6 bosons with Coulomb and linear forces in 3D

In the 3D continuum (ħ = 1), 6 bosons have H = Σ pᵢ²/2 + Σ (−1/rᵢⱼ + 2rᵢⱼ), with 15 pairs. Bound the lowest energy E at zero total momentum.

Final and intermediate bounds are rounded outwards (lower ones down, upper ones up), with their coefficients rounded in the safe direction. Gaps come from the printed numbers.

1. Hall and Post's identity. At zero total momentum Σ pᵢ² = Σ (pᵢ − pⱼ)²/6, so H is 1/3 of a sum over pairs of h = −∇² − 3/r + 6r.

2. A Coulomb envelope. Positive powers of r are convex in 1/r, so they lie above their tangents, and −∇² − g/r ≥ −g²/(2ℓ + 2)² at angular momentum ℓ.
Touching at r = 0.47, h ≥ −∇² + 5.64 − 4.3254/r ≥ 5.64 − 4.3254²/4 ≥ 0.962.
So E ≥ 5·0.962 = 4.81.

3. Local energies. If φu > 0 and Q = r(h − ε)(φu)/φ ≥ 0, then h ≥ ε at that angular momentum, by Barta's inequality. The polynomial u is the series solution of Q = 0, cut off and rounded down.
ε = 1.6, φ = exp(−3r): Q = −ru″ − (2 − 6r)u′ + (3 − 10.6r + 6r²)u.
Then u = 1 + 1.5r gives Q ≥ 2.9r − 9.9r² + 9r³ ≥ 0, as 9.9² ≤ 4·2.9·9.
ε = 1.93, φ = exp(−3.7r): Q = −ru″ − (2 − 7.4r)u′ + (4.4 − 15.62r + 6r²)u.
Then u = 1 + 2.2r + 1.72r² gives Q ≥ 0.02r + 4.66r² − 13.67r³ + 10.32r⁴ ≥ 0, as 13.67² ≤ 4·4.66·10.32.
ε = 2.05, φ = exp(−4.2r): Q = −ru″ − (2 − 8.4r)u′ + (5.4 − 19.69r + 6r²)u.
Then u = 1 + 2.7r + 2.928r² + 1.486r³ gives Q ≥ 0.002r + 0.0066r² + 4.0192r³ − 11.692r⁴ + 8.916r⁵ ≥ 0, as 11.692² ≤ 4·4.0192·8.916.
ε = 2.10, φ = exp(−4.7r): Q = −ru″ − (2 − 9.4r)u′ + (6.4 − 24.19r + 6r²)u.
Then u = 1 + 3.2r + 4.395r² + 3.278r³ + 1.315r⁴ gives Q ≥ 0.01r² + 0.00375r³ + 4.9351r⁴ − 12.142r⁵ + 7.89r⁶ ≥ 0, as 12.142² ≤ 4·4.9351·7.89.
The first polynomial gives E ≥ 5·1.6 = 8, and the last E ≥ 5·2.10 = 10.5.

4. A trial state. With all 6 in exp(−r²/2), the relative motion has the oscillator energy 15/2, half of it kinetic, and Σ⟨1/rᵢⱼ⟩ = 15·√(2/π) ≥ 11.968 and Σ⟨rᵢⱼ⟩ = 15·2√(2/π) ≤ 23.937.

5. The upper bound. Stretching that state by t gives ⟨H⟩ ≤ 15/(4t²) − 11.968/t + 47.874t. At t = 0.39, E ≤ 12.64.

Result: 10.5 ≤ E ≤ 12.64. Relative to the trial state's kinetic energy, (15/4)/0.39² ≈ 24.7, the gaps are 31.7% (Coulomb envelope), 18.8% (first polynomial) and 8.7% (last polynomial). The pair's numerical solution, which guided each ε, would give 10.72 (uncertified).

Second case. 6 bosons have H = Σ pᵢ²/2 + Σ (−1/rᵢⱼ + 5rᵢⱼ), with 15 pairs.

1. Hall and Post's identity. At zero total momentum Σ pᵢ² = Σ (pᵢ − pⱼ)²/6, so H is 1/3 of a sum over pairs of h = −∇² − 3/r + 15r.

2. A Coulomb envelope.
Touching at r = 0.4, h ≥ −∇² + 12 − 5.4/r ≥ 12 − 5.4²/4 = 4.71.
So E ≥ 5·4.71 = 23.55.

3. Local energies.
ε = 6.0, φ = exp(−3.6r): Q = −ru″ − (2 − 7.2r)u′ + (4.2 − 18.96r + 15r²)u.
Then u = 1 + 2.1r gives Q ≥ 4.98r − 24.9r² + 31.5r³ ≥ 0, as 24.9² ≤ 4·4.98·31.5.
ε = 6.6, φ = exp(−4.6r): Q = −ru″ − (2 − 9.2r)u′ + (6.2 − 27.76r + 15r²)u.
Then u = 1 + 3.1r + 3.33r² gives Q ≥ 10.86r² − 45.95r³ + 49.95r⁴ ≥ 0, as 45.95² ≤ 4·10.86·49.95.
ε = 6.88, φ = exp(−5.5r): Q = −ru″ − (2 − 11r)u′ + (8 − 37.13r + 15r²)u.
Then u = 1 + 4r + 6.478r² + 5.068r³ gives Q ≥ 0.002r + 0.004r² + 27.259r³ − 91.005r⁴ + 76.02r⁵ ≥ 0, as 91.005² ≤ 4·27.259·76.02.
ε = 6.96, φ = exp(−6r): Q = −ru″ − (2 − 12r)u′ + (9 − 42.96r + 15r²)u.
Then u = 1 + 4.5r + 8.59r² + 8.76r³ + 4.63r⁴ gives Q ≥ 0.03r² + 0.0736r³ + 16.43r⁴ − 67.51r⁵ + 69.45r⁶ ≥ 0, as 67.51² ≤ 4·16.43·69.45.
The first polynomial gives E ≥ 5·6.0 = 30, and the last E ≥ 5·6.96 = 34.8.

4. A trial state. As in the last case.

5. The upper bound. Stretching that state by t gives ⟨H⟩ ≤ 15/(4t²) − 11.968/t + 119.69t. At t = 0.315, E ≤ 37.51.

Result: 34.8 ≤ E ≤ 37.51. Relative to the trial state's kinetic energy, (15/4)/0.315² ≈ 37.8, the gaps are 36.9% (Coulomb envelope), 19.9% (first polynomial) and 7.2% (last polynomial). The pair's numerical solution would give 35.35 (uncertified).

Third case. 6 bosons have H = Σ pᵢ²/2 + Σ (−1/rᵢⱼ + 12rᵢⱼ), with 15 pairs.

1. Hall and Post's identity. At zero total momentum Σ pᵢ² = Σ (pᵢ − pⱼ)²/6, so H is 1/3 of a sum over pairs of h = −∇² − 3/r + 36r.

2. A Coulomb envelope.
Touching at r = 0.3, h ≥ −∇² + 21.6 − 6.24/r ≥ 21.6 − 6.24²/4 ≥ 11.865.
So E ≥ 5·11.865 ≥ 59.32.

3. Local energies.
ε = 14.0, φ = exp(−5r): Q = −ru″ − (2 − 10r)u′ + (7 − 39r + 36r²)u.
Then u = 1 + 3.5r gives Q ≥ 20.5r − 101r² + 126r³ ≥ 0, as 101² ≤ 4·20.5·126.
ε = 15.3, φ = exp(−6r): Q = −ru″ − (2 − 12r)u′ + (9 − 51.3r + 36r²)u.
Then u = 1 + 4.5r + 7.2r² gives Q ≥ 42.7r² − 208r³ + 259r⁴ ≥ 0, as 208² ≤ 4·42.7·259.
ε = 15.8, φ = exp(−6.9r): Q = −ru″ − (2 − 13.8r)u′ + (10.8 − 63.41r + 36r²)u.
Then u = 1 + 5.4r + 11.57r² + 11.48r³ gives Q ≥ 0.01r + 0.114r² + 60.002r³ − 311.43r⁴ + 413.28r⁵ ≥ 0, as 311.43² ≤ 4·60.002·413.28.
ε = 16.05, φ = exp(−8r): Q = −ru″ − (2 − 16r)u′ + (13 − 80.05r + 36r²)u.
Then u = 1 + 6.5r + 18.07r² + 27.40r³ + 22.94r⁴ gives Q ≥ 0.03r + 0.025r² + 0.0965r³ + 223.53r⁴ − 849.95r⁵ + 825.84r⁶ ≥ 0, as 849.95² ≤ 4·223.53·825.84.
The first polynomial gives E ≥ 5·14.0 = 70, and the last E ≥ 5·16.05 = 80.25.

4. A trial state. As in the last case.

5. The upper bound. Stretching that state by t gives ⟨H⟩ ≤ 15/(4t²) − 11.968/t + 287.25t. At t = 0.25, E ≤ 83.95.

Result: 80.25 ≤ E ≤ 83.95. Relative to the trial state's kinetic energy, (15/4)/0.25² = 60.0, the gaps are 41.05% (Coulomb envelope), 23.25% (first polynomial) and 6.2% (last polynomial). The pair's numerical solution would give 81.42 (uncertified).